Relaxation rate of a facilitated spin chain with a softened constraint

In equilibrium the sites of an infinite chain independently hold 0 or 1, with probabilities 2/3 and 1/3. Site i is redrawn at rate 1 if at least one of the sets {i + 2} and {i − 2, i + 1} holds only 1's, and at rate 1/20 otherwise. Bound the generator's gap Δ.

All bounds are rounded outwards (lower ones down, upper ones up). The percentage width comes from the printed bounds, as does the percentage after “at least”, which is rounded down.

Minus the generator is H = Σhᵢ, where hᵢ = g(1 − average over site i), and the rate g depends on the context, which is written with a dot for that site. Comparison with independent sites gives Δ ≥ 1/20.

On 2 free sites (in parentheses) between fixed ones, the nonzero blocks of H are
00(00,01,10,11)00 (and 1 more with this spectrum): [[2,−1,−1,0], [−2,3,0,−1], [−2,0,3,−1], [0,−2,−2,4]]/60, eigenvalues 0, 1/20 (×2), 1/10
00(00,01,10,11)01 (and 3 more with this spectrum): [[21,−20,−1,0], [−40,41,0,−1], [−2,0,22,−20], [0,−2,−40,42]]/60, eigenvalues 0, 1/20, 1, 21/20
00(00,01,10,11)11 (and 5 more with this spectrum): [[2,−1,−1,0], [−2,3,0,−1], [−2,0,3,−1], [0,−2,−2,4]]/3, eigenvalues 0, 1 (×2), 2
10(00,01,10,11)00 (and 1 more with this spectrum): [[2,−1,−1,0], [−2,22,0,−20], [−2,0,3,−1], [0,−40,−2,42]]/60, characteristic polynomial x(20x − 1)(600x² − 660x + 41), eigenvalues 0, 1/20, (33 − √843)/60, (33 + √843)/60
10(00,01,10,11)01 (and 1 more with this spectrum): [[21,−20,−1,0], [−40,60,0,−20], [−2,0,22,−20], [0,−40,−40,80]]/60, characteristic polynomial x(x − 1)(60x² − 123x + 25), eigenvalues 0, 0.229, 1, 1.82

On 3 free sites, the slowest blocks of H are
00(000,001,010,011,100,101,110,111)00: [[3,−1,−1,0,−1,0,0,0], [−2,23,0,−1,0,−20,0,0], [−2,0,4,−1,0,0,−1,0], [0,−2,−2,24,0,0,0,−20], [−2,0,0,0,4,−1,−1,0], [0,−40,0,0,−2,43,0,−1], [0,0,−2,0,−2,0,5,−1], [0,0,0,−40,0,−2,−2,44]]/60, characteristic polynomial x(20x − 1)²(10x − 1)(600x² − 660x + 41)(1200x² − 1440x + 151), eigenvalues 0, 1/20 (×2), (33 − √843)/60, 1/10, (36 − √843)/60, …
00(000,001,010,011,100,101,110,111)01: [[22,−20,−1,0,−1,0,0,0], [−40,61,0,−1,0,−20,0,0], [−2,0,23,−20,0,0,−1,0], [0,−2,−40,62,0,0,0,−20], [−2,0,0,0,23,−20,−1,0], [0,−40,0,0,−40,81,0,−1], [0,0,−2,0,−2,0,24,−20], [0,0,0,−40,0,−2,−40,82]]/60, characteristic polynomial x(20x − 1)(x − 1)(20x − 21)(60x² − 123x + 25)(600x² − 1290x + 313), eigenvalues 0, 1/20, 0.229, 0.279, 1, …

Upper bounds. A test function Σₓe^(ikx)uₓ gives Δ ≤ f/S, its Dirichlet form over its variance, per site. Below, [w] is 1 where the string w occurs and 0 elsewhere. For u = [000000] at k = 0, f sums probability × rate × |change|² over one direction of each move that contributes: 00000(1→0)00000 0.00578 × 1/30 × 36; 00000(1→0)00001 0.00289 × 1/30 × 25; 00000(1→0)0001 256/59049 × 1/30 × 16; 00000(1→0)001 128/19683 × 1/30 × 9; 00000(1→0)01 64/6561 × 2/3 × 4; 00000(1→0)10 64/6561 × 1/30 × 1; 00000(1→0)11 32/6561 × 2/3 × 1; 10000(1→0)00000 0.00289 × 1/30 × 25; 10000(1→0)00001 0.00145 × 1/30 × 16; 10000(1→0)0001 128/59049 × 1/30 × 9; 10000(1→0)001 64/19683 × 1/30 × 4; 10000(1→0)01 32/6561 × 2/3 × 1; 1000(1→0)00000 256/59049 × 1/30 × 16; 1000(1→0)00001 128/59049 × 1/30 × 9; 1000(1→0)0001 64/19683 × 1/30 × 4; 1000(1→0)001 32/6561 × 1/30 × 1; 100(1→0)00000 128/19683 × 1/30 × 9; 100(1→0)00001 64/19683 × 1/30 × 4; 100(1→0)0001 32/6561 × 1/30 × 1; 10(1→0)00000 64/6561 × 1/30 × 4; 10(1→0)00001 32/6561 × 1/30 × 1; 1(1→0)00000 32/2187 × 1/30 × 1. S is the Fourier sum of the covariances at all distances, and both come from unrounded values. The best few distinct bounds from each length of string, with k the best multiple of π/2 or π/3 for each u:
u | mean | covariance at distance 0, 1, … | k | S | f | Δ ≤
[0] | 2/3 | 2/9 | 0 | 2/9 | 118/1215 | 59/135
[00] | 4/9 | 20/81, 8/81 | 0 | 4/9 | 698/3645 | 349/810
[10] | 2/9 | 14/81, −4/81 | π | 22/81 | 448/3645 | 224/495
[000] | 8/27 | 152/729, 80/729, 32/729 | 0 | 376/729 | 166/1215 | 249/940
[100] | 4/27 | 92/729, −16/729, −16/729 | π/2 | 124/729 | 196/3645 | 49/155
[0000] | 16/81 | 1040/6561, 608/6561, 320/6561, 128/6561 | 0 | 3152/6561 | 680/6561 | 85/394
[00000] | 32/243 | 0.114, 0.0704, 0.0412, 0.0217, … | 0 | 7840/19683 | 23128/295245 | 59/300
[000000] | 64/729 | 0.0801, 0.0508, 0.0313, 0.0183, … | 0 | 0.308 | 0.0588 | 0.191
Optimizing u on 2, 3, 7, 9 sites (2, 4, 64, 256 parameters, 0.4 s) gives Δ ≤ 0.419, 0.160, 0.108, 0.104 at k = 0.

Lower bounds. Let εₘ be the least nonzero level of m consecutive terms with the worst fixed boundary. Terms more than 2 apart commute, so their products are ≥ 0, and ‖h‖ ≤ 1. Squaring the block and adding its translates, as Knabe did, then gives Δ ≥ (mεₘ − 2²)/(m − 2), which no length below makes positive. More flexibly, a semidefinite program makes Σᵢⱼhᵢhⱼ/(m − |i − j|) − γΣhᵢ/m + Y⊗1 − 1⊗Y ≥ 0 on the block, where Y acts on the excited states of m − 1 terms, within each class of strings that they connect. Over all translates Y cancels and only distant products are missing, so H² ≥ γH and Δ ≥ γ.
m | largest matrix | εₘ ≥ | that boundary | unknowns in Y | γ | seconds
3 | 8 | 1/20 | 00…00 | 96 | fails (≈ −0.24) | 0.03
4 | 16 | 1/20 | 00…00 | 448 | fails (≈ −0.15) | 0.08
5 | 32 | 1/20 | 00…00 | 1920 | 0.0768 | 2
6 | 64 | 1/20 | 00…00 | 7936 | 0.0807 | 48
7 | 128 | 0.049999 | 00…00 | – | not run | 0.1
8 | 256 | 0.049999 | 00…00 | – | not run | 0.4

What mattered at m = 5. Each version of that inequality is limited by a worst block state (uncertified), whose products at distance 0, 1, … add up to about the best γ, in units of its energy. With Y = 0 it has ≈0, 63, ≈0, 37, ≈0% of its energy on successive terms (averaged over degenerate states), whereas Y forces equal shares.
version | % of its energy in the leading contexts | products by distance | γ
Y = 0 | 00·01: 25, 00·11: 12, 01·01: 12, 10·01: 11, the rest: 40 | 0.813, ≈0, −0.973, ≈0, ≈0 | none
no products beyond distance 2 | 00·00: 20, 00·01: 11, 10·01: 9, 01·00: 9, the rest: 51 | 0.490, −0.061, −0.508 | none
full | 00·00: 33, 01·00: 15, 00·10: 15, 00·01: 9, the rest: 28 | 0.2975, −0.0195, −0.2435, 0.0054, 0.0369 | 0.0768

So 0.0807 ≤ Δ ≤ 0.104, a width of 22% of the upper bound. The level ε₈ ≤ 0.050001, with ≈0, ≈0, ≈0, ≈0, ≈0, ≈0, ≈0, 100% of its energy on successive terms (averaged over its degenerate states), lies at least 38% below Δ: the ends put it inside the bulk gap.